Bounds on the charge gap of maleimide in the Hubbard model

The molecule is C₄H₃NO₂, with the SMILES O=C1C=CC(=O)N1. Its seven heavy atoms, numbered in that order, have one π orbital each, and the seven bonds are 1–2–3–4–5–6, 2–7 and 5–7. The Hamiltonian is H = −t Σ hᵢⱼ + Σ εᵢnᵢ + U Σ nᵢ↑nᵢ↓, where hᵢⱼ = Σσ (c†ᵢσ cⱼσ + h.c.) hops along a bond. Here t = 1 and U = 4, so energies are in units of t. The site energy εᵢ is −1 on oxygens 1 and 6, −3.5 on nitrogen 7, and 0 elsewhere.

E(N) is the lowest energy of this finite lattice model with N π electrons and any spin. We bound Δ = E(9) + E(7) − 2E(8), the model's ionization energy less its electron affinity.

Bounds are rounded outwards (lower ones down, upper ones up). Differences and percentages come from the printed numbers.

The Hückel levels are −4.0825, −1.7321, −1.7081, −1, 0, 1.2906 and 1.7321, so eight free electrons close a shell below a gap of 1.0000. Atom by atom, the frontier orbitals are (0.50, 0, −0.50, −0.50, 0, 0.50, 0) at −1 and (0.41, −0.41, −0.41, 0.41, 0.41, −0.41, 0) at 0.

energy | N = 7 | N = 8 | N = 9 | second difference
free electrons | −16.0454 | −17.0454 | −17.0454 | 1.0000
least interaction energy | 0 | 4 | 8 | 0
best determinant found (upper bounds) | −9.217 | −8.053 | −5.184 | 1.705
Lanczos vector (upper bounds) | −10.031 | −8.813 | −6.026 | 1.569

The Lanczos vectors have spins 1/2, 0 and 1/2. To prove Δ > 0, lower bounds on E(7) and E(9) must add up to more than 2×(−8.813) = −17.626. For each N we minimize ⟨H⟩ over moments for which ⟨A†B⟩ is a positive semidefinite matrix and ⟨A†(Σnᵢ − N)⟩ = 0, averaging over the symmetry (1↔6, 2↔5, 3↔4), and verify the dual solution in interval arithmetic. For N = 7 and 9 every multiplet has a member with total Sᶻ = ½, so that is fixed too. Rung 0 draws A and B from 1, cᵢσ, nᵢ, nᵢ↑nᵢ↓, cᵢ↑cᵢ↓ and the spins Sᵢ, and each later rung adds a family, all together with adjoints, spin-rotated images and i ↔ j.

rung | added | most moments | seconds | E(7) ≥ | E(8) ≥ | E(9) ≥ | Δ ≥ | Δ ≤
0 | – | 159 | 0.2 | −13.778 | −12.565 | −8.942 | −5.094 | 9.073
1 | nᵢ↓cᵢ↑ on the 7 atoms | 225 | 0.3 | −10.662 | −9.275 | −6.505 | 0.459 | 2.493
2 | Sᶻᵢcⱼ↑ + S⁻ᵢcⱼ↓ on the 7 bonds | 460 | 0.9 | −10.290 | −9.010 | −6.215 | 1.121 | 1.963
3 | Sᶻᵢcₖ↑ + S⁻ᵢcₖ↓ on the 9 pairs i, k two bonds apart | 975 | 5.3 | −10.187 | −8.904 | −6.155 | 1.284 | 1.751
4 | c†ᵢσ cⱼσ′ and cᵢσ cⱼσ′ on the 7 bonds | 1224 | 7.2 | −10.180 | −8.899 | −6.144 | 1.302 | 1.741
5 | c†ⱼ↓cᵢ↑cᵢ↓ on the 7 bonds | 1642 | 14 | −10.151 | −8.882 | −6.110 | 1.365 | 1.707
6 | nᵢcⱼ↑ on the 7 bonds | 2165 | 34 | −10.117 | −8.862 | −6.077 | 1.432 | 1.667

Rung 1 is the first to prove Δ > 0. By the last, eight electrons are favoured over both 7 and 9 for every chemical potential between −8.813 + 10.117 = 1.304 and −6.077 + 8.813 = 2.736. From rung 2 on, the interaction provably widens the free gap of 1.0000. Rung 6 shows that the determinants' 1.705 is too high. The last brackets on the three energies are 0.086, 0.049 and 0.051 wide, which makes that on Δ 0.235 wide, or 15% of the trial states' |Δ|.

Rung 6 gives these bounds when it is told less about the sector.

rung 6 with | E(7) ≥ | E(8) ≥ | E(9) ≥ | Δ ≥ | Δ ≤
no condition on Sᶻ | −10.157 | −8.862 | −6.113 | 1.356 | 1.667
only ⟨Σnᵢ⟩ = N | −10.157 | −8.862 | −6.113 | 1.356 | 1.667

These are some of the last rung's uncertified moments, with the symmetry-averaged trial states' in brackets.

moment | N = 7 | N = 8 | N = 9
⟨n₁⟩ | 0.999 (0.997) | 1.117 (1.120) | 1.362 (1.365)
⟨n₂⟩ | 0.821 (0.814) | 0.969 (0.966) | 1.083 (1.079)
⟨n₃⟩ | 0.913 (0.922) | 1.006 (1.003) | 1.134 (1.136)
⟨n₇⟩ | 1.534 (1.535) | 1.816 (1.822) | 1.842 (1.841)
Σ⟨nᵢ↑nᵢ↓⟩ | 0.966 (0.989) | 1.564 (1.580) | 2.406 (2.429)